Casimir bounds for Cu₇Ni₂ as an elongated square pyramid

Sites 1, 2, 3, 4, 6, 8, 9 are Cu²⁺ (s = 1/2); sites 5, 7 are Ni²⁺ (s = 1). H = Σ J Sᵢ·Sⱼ over 16 bonds (model values, cm⁻¹):
J = 60 on 1–5, 1–9, 2–6, 3–7, 3–9, 4–8, 5–6, 5–8, 6–7, 7–8
J = 30 on 2–9, 4–9
J = 20 on 1–2, 1–4, 2–3, 3–4
Bound E₀, the lowest of its 1152 energies, by splitting H into solvable pieces.

Bounds, including those in the coupled state's steps, are rounded outwards (lower ones down, upper ones up). Gaps, the slack and its shares come from the printed numbers.

If H is a sum of pieces, E₀ is at least the sum of their lowest eigenvalues. S(A) sums the spins on the sites A, so S(A)² = Σ s(s+1) + 2Σ Sᵢ·Sⱼ. Two such spins of sizes a and b, coupled to c (written a ⊗ b → c), have S(A)·S(B) = [c(c+1) − a(a+1) − b(b+1)]/2. Images are under the 4 symmetries generated by (2 4)(6 8) and (1 3)(5 7).

Minimizing each bond, E₀ ≥ −4×20×(1/2)×(1/2 + 1) − 6×60×(1/2)×(1 + 1) − 4×60×(1/2)×(1/2 + 1) − 2×30×(1/2)×(1/2 + 1) = −645. That would need S₁·S(2,4,5,9) = −3×0.75 − 1 = −3.25, below its minimum −1.75.

A star is a site with some of its neighbours. A linear program shares the couplings among stars:
  20 S₁·S(2,5,9) ≥ −20×(1/2)×(2 + 1) = −30; likewise S₁·S(4,5,9), S₃·S(2,7,9) and S₃·S(4,7,9)
  60 S₆·S(2,5,7) ≥ −60×(1/2)×(5/2 + 1) = −105; likewise S₈·S(4,5,7)
  20 S₁·S(5,9) ≥ −20×(1/2)×(3/2 + 1) = −25; likewise S₃·S(7,9)
  30 S₉·S(2,4) ≥ −30×(1/2)×(1 + 1) = −30
Pairs in several pieces get their full J: 3×20 = 60 on 1–5, 1–9 (and pairs equivalent by symmetry). So E₀ ≥ −4×30 − 2×105 − 2×25 − 30 = −410. No weights do better: ⟨Sᵢ·Sⱼ⟩ = −0.25 on 1–2, 1–4, 1–9, 2–3, 2–6, 3–4, 3–9, 4–8; −1 on 1–5, 3–7; −0.5 on 2–9, 4–9; −0.75 on 5–6, 5–8, 6–7, 7–8 obeys all such inequalities at this energy. But it makes S(1,2,9)² = 2.25 + 2×(−2×0.25 − 0.5) = 0.25, below its minimum 0.75.

Adding triangles:
  5 S₁·S(2,4,5,9) ≥ −5×(1/2)×(5/2 + 1) = −8.75; likewise S₃·S(2,4,7,9)
  60 S₆·S(2,5,7) ≥ −60×(1/2)×(5/2 + 1) = −105; likewise S₈·S(4,5,7)
  25 S₁·S(5,9) ≥ −25×(1/2)×(3/2 + 1) = −31.25; likewise S₃·S(7,9)
  7.5 S(1,2,9)² ≥ 7.5×(1/2)×(3/2) = 5.625; likewise S(1,4,9)², S(2,3,9)² and S(3,4,9)²
  30 S₁·S₅ ≥ −30×(1/2)×(1 + 1) = −30; likewise S₃·S₇
Pairs in several pieces get their full J: 15 + 5 = 20 on 1–2; 30 + 25 + 5 = 60 on 1–5; 25 + 2×15 + 5 = 60 on 1–9; 2×15 = 30 on 2–9 (and pairs equivalent by symmetry). Subtract the squares' s(s+1) terms, 90×0.75 = 67.5. So E₀ ≥ −2×8.75 − 2×105 − 2×31.25 + 4×5.625 − 2×30 − 67.5 = −395. Bicliques such as S(1,3)·S(2,4,9) gain nothing.

S(A)², S(B)² and S(A)·S(B) commute, so mixed pieces are solvable too, bonded or not:
  −15 S(5,7)·S(2,4,9) − 10 S(5,7)² + 10 S(2,4,9)² is least at 2 ⊗ 3/2 → 7/2: −15×3 − 10×6 + 10×3.75 = −67.5
  20 S₁·S(2,5,9) + 2.5 S(2,5,9)² is least at 1/2 ⊗ 2 → 3/2: 20×(−1.5) + 2.5×6 = −15 [4 images]
  60 S₆·S(2,5,7) + 5 S(2,5,7)² is least at 1/2 ⊗ 5/2 → 2: 60×(−1.75) + 5×8.75 = −61.25 [2 images]
  20 S₁·S(5,9) + 2.5 S(5,9)² is least at 1/2 ⊗ 3/2 → 1: 20×(−1.25) + 2.5×3.75 = −15.625 [2 images]
  −20 S₂·S₄ ≥ −20×(1/2)×(1/2) = −5
Pairs in several pieces get their full J: 3×20 = 60 on 1–5, 1–9; 20 − 20 = 0 on 2–4; 10 + 5 − 15 = 0 on 2–5; 20 + 2×5 = 30 on 2–9; 2×10 − 20 = 0 on 5–7; 3×5 − 15 = 0 on 5–9 (and pairs equivalent by symmetry). Subtract the squares' s(s+1) terms, 15×2 + 65×0.75 = 78.75. So E₀ ≥ −67.5 − 4×15 − 2×61.25 − 2×15.625 − 5 − 78.75 = −365.

Any state's mean energy bounds E₀ from above. A collinear state with 2, 4, 5, 7, 9 down frustrates 2–9, 4–9 and gives −6×30 − 4×15 − 4×5 + 2×7.5 = −245. In a coupled state Sᵢ acts as gᵢS(A) (projection theorem), with g = 1 at first. Joining A to B adds the energy K times the product S(A)·S(B), where K = Σ J gᵢgⱼ over the bonds between them:
  Align S(1,3) to 1: g = 1/2.
  Align S(2,5,7) to 5/2: g = 1/5 for s = 1/2 and 2/5 for s = 1.
  S(2,5,7) with S₆, 5/2 ⊗ 1/2 → 2: product (6 − 8.75 − 0.75)/2 = −1.75, K = 60×(1/5) + 2×60×(2/5) = 60, energy −105; g scales by (8.75 − 1.75)/6 = 7/6 and −1/6.
  S(2,5,6,7) with S₄, 2 ⊗ 1/2 → 5/2: product (8.75 − 6 − 0.75)/2 = 1, K = 0, energy 0; g scales by (6 + 1)/8.75 = 4/5 and 1/5.
  S(2,4,5,6,7) with S₈, 5/2 ⊗ 1/2 → 2: product (6 − 8.75 − 0.75)/2 = −1.75, K = 60×(1/5) + 2×60×(28/75) = 56.8, energy −99.4; g scales by (8.75 − 1.75)/6 = 7/6 and −1/6.
  S(2,4…8) with S₉, 2 ⊗ 1/2 → 5/2: product (8.75 − 6 − 0.75)/2 = 1, K = 30×(49/225) + 30×(7/30) = 203/15, energy 203/15; g scales by (6 + 1)/8.75 = 4/5 and 1/5.
  S(1,3) with S(2,4…9), 1 ⊗ 5/2 → 3/2: product (3.75 − 2 − 8.75)/2 = −3.5, K = 2×20×(196/1125)×(1/2) + 2×20×(14/75)×(1/2) + 2×60×(392/1125)×(1/2) + 2×60×(1/5)×(1/2) = 9028/225, energy < −140.435.
So E₀ ≤ −105 − 99.4 + 203/15 − 140.435 < −331.30, with S = 3/2.

method | certified E₀ | relative gap to −349.42
16 bonds | ≥ −645.00 | 85%
+ 71 stars | ≥ −410.00 | 17%
+ 4 triangles | ≥ −395.00 | 13%
+ 12 bicliques | ≥ −395.00 | 13%
10 pieces as above | ≥ −365.00 | 4.5%
SDP, ⟨O†O⟩ ≥ 0 for O linear in the spins (16 moments, <0.1 s) | ≥ −635.91 | 82%
SDP, O quadratic (153 moments, <0.1 s) | ≥ −352.23 | 0.80%
collinear | ≤ −245.00 | 30%
coupled | ≤ −331.30 | 5.2%
diagonalization (blocks ≤ 83, <0.1 s) | −349.43 to −349.42 | 0

Uncertified ⟨Sᵢ·Sⱼ⟩, averaged over images, in the ground state (coupled state in brackets): −0.229 (−0.316) on 1–2, −0.743 (−0.610) on 1–5, −0.414 (−0.350) on 1–9, −0.372 (−0.350) on 2–6, 0.203 (0.226) on 2–9, −0.665 (−0.677) on 5–6. The last split's slack, −349.42 + 365 = 15.58, divides among its pieces by how far their means in that state (from unrounded correlations) exceed their minima:
piece | mean | minimum | share with images
20 S₁·S(2,5,9) + 2.5 S(2,5,9)² | −13.55 | −15 | 37%
−15 S(5,7)·S(2,4,9) − 10 S(5,7)² + 10 S(2,4,9)² | −63.2 | −67.5 | 28%
20 S₁·S(5,9) + 2.5 S(5,9)² | −14.14 | −15.625 | 19%
60 S₆·S(2,5,7) + 5 S(2,5,7)² | −60.24 | −61.25 | 13%
−20 S₂·S₄ | −4.49 | −5 | 3%

Diagonalization finds S = 3/2 for the ground state. It puts other total spins, led by 1/2, above −338.98, so at least 10.44 cm⁻¹ higher.